Two electrons in an elliptic quantum dot

Two electrons in a trap with frequencies 1 and 1.5 have the relative Hamiltonian H = p² + ¼[x² + 2.25y²] + λ/r on ℝ², in oscillator units, with λ = 6. E₁ ≤ E₂ ≤ … are its triplet levels that are even in x and odd in y.

Bounds, including ρ, are rounded outwards (lower ones down, upper ones up). Gaps come from the printed numbers.

At λ = 0, the levels (i + ½) + 1.5(j + ½), with i even and j odd, begin with 2.75 at (0, 1), 4.75 at (2, 1), 5.75 at (0, 3), 6.75 at (4, 1), 7.75 at (2, 3), 8.75 at (0, 5), 8.75 at (6, 1) and 9.75 at (4, 3). The tangent 6/r ≥ 9/2.38 − 3r²/2.38³ takes 0.8901 off each squared trap frequency, leaving modes 0.3315 and 1.1661. So E₁ ≥ 5.696 from 3.7815 + 0.5 × 0.3315 + 1.5 × 1.1661 and E₂ ≥ 6.359 from 3.7815 + 2.5 × 0.3315 + 1.5 × 1.1661.

Trial functions are rᵏ sin lθ exp(−0.3r²), with θ the angle from the x axis and |l| ≤ k ≤ D. H sends rᵏ to (l² − k²)rᵏ⁻² + λrᵏ⁻¹ + (1.2k + 1.2)rᵏ + (0.2025 − 0.3125 cos²θ)rᵏ⁺², and between l = 1, 3 and 5, cos²θ has diagonal 1/4, 1/2, 1/2 and couplings 1/4 and 1/4.

Levels rise with λ, and if Eₙ₊₁ ≥ ρ, a state with mean η < ρ and variance σ² proves Eₙ ≥ η − σ²/(ρ − η). So start from E₈ ≥ 9.75, and raise λ while the Ritz value of E₇ (D = 28) stays under that.
λ | Ritz values just below η | η − σ²/(ρ − η) | from here on
1.8 | 6.77, 7.45, 8.46, 9.37 | 9.66805 − (5.23×10⁻¹⁶)/(9.75 − 9.66805) | E₇ ≥ 9.668
2.5 | 5.88, 7.14, 7.72, 8.73 | 9.6087 − (9.1×10⁻¹⁵)/(9.668 − 9.6087) | E₆ ≥ 9.608
4.7 | 5.59, 6.81, 8.20, 8.58 | 9.5618 − (5.6×10⁻¹⁸)/(9.608 − 9.5618) | E₅ ≥ 9.561
6 | 6.22, 7.35, 8.74 | 9.0960 − (2.0×10⁻¹⁶)/(9.561 − 9.0960) | E₄ ≥ 9.095

At λ = 6, take ρ = 9.095. On the lowest three Ritz vectors, each negative eigenvalue μ of H − ρ against (H − ρ)² gives one of Lehmann's lower bounds ρ + 1/μ, from E₃ down. E₁'s gap is relative to its Coulomb shift 3.47.
D | functions | E₃ | E₂ | E₁ | σ² for E₁ | gap | time
4 | 6 | [7.29, 8.96] | [6.21, 7.57] | [4.82, 6.25] | 0.058 | 41% | 7 ms
6 | 12 | [8.41, 8.79] | [7.315, 7.368] | [6.2222, 6.2245] | 0.0058 | 0.066% | 10 ms
8 | 20 | [8.667, 8.745] | [7.3440, 7.3484] | [6.22323, 6.22335] | 0.00030 | 0.0035% | 10 ms
12 | 42 | [8.73818, 8.73864] | [7.3471632, 7.3471712] | [6.22330575, 6.22330587] | 3.0×10⁻⁷ | 3.5×10⁻⁶% | 20 ms
16 | 72 | [8.73861863, 8.73861931] | [7.347169900, 7.347169908] | [6.223305836, 6.223305837] | 1.6×10⁻¹⁰ | 2.9×10⁻⁸% | 40 ms
For E₁ alone, ρ = 6.359 would have served too. E₁'s trial state has weights 0.8513, 0.1415, 0.0070, 0.0002 in l = 1, 3, 5, 7, and under 0.0001 in each other l.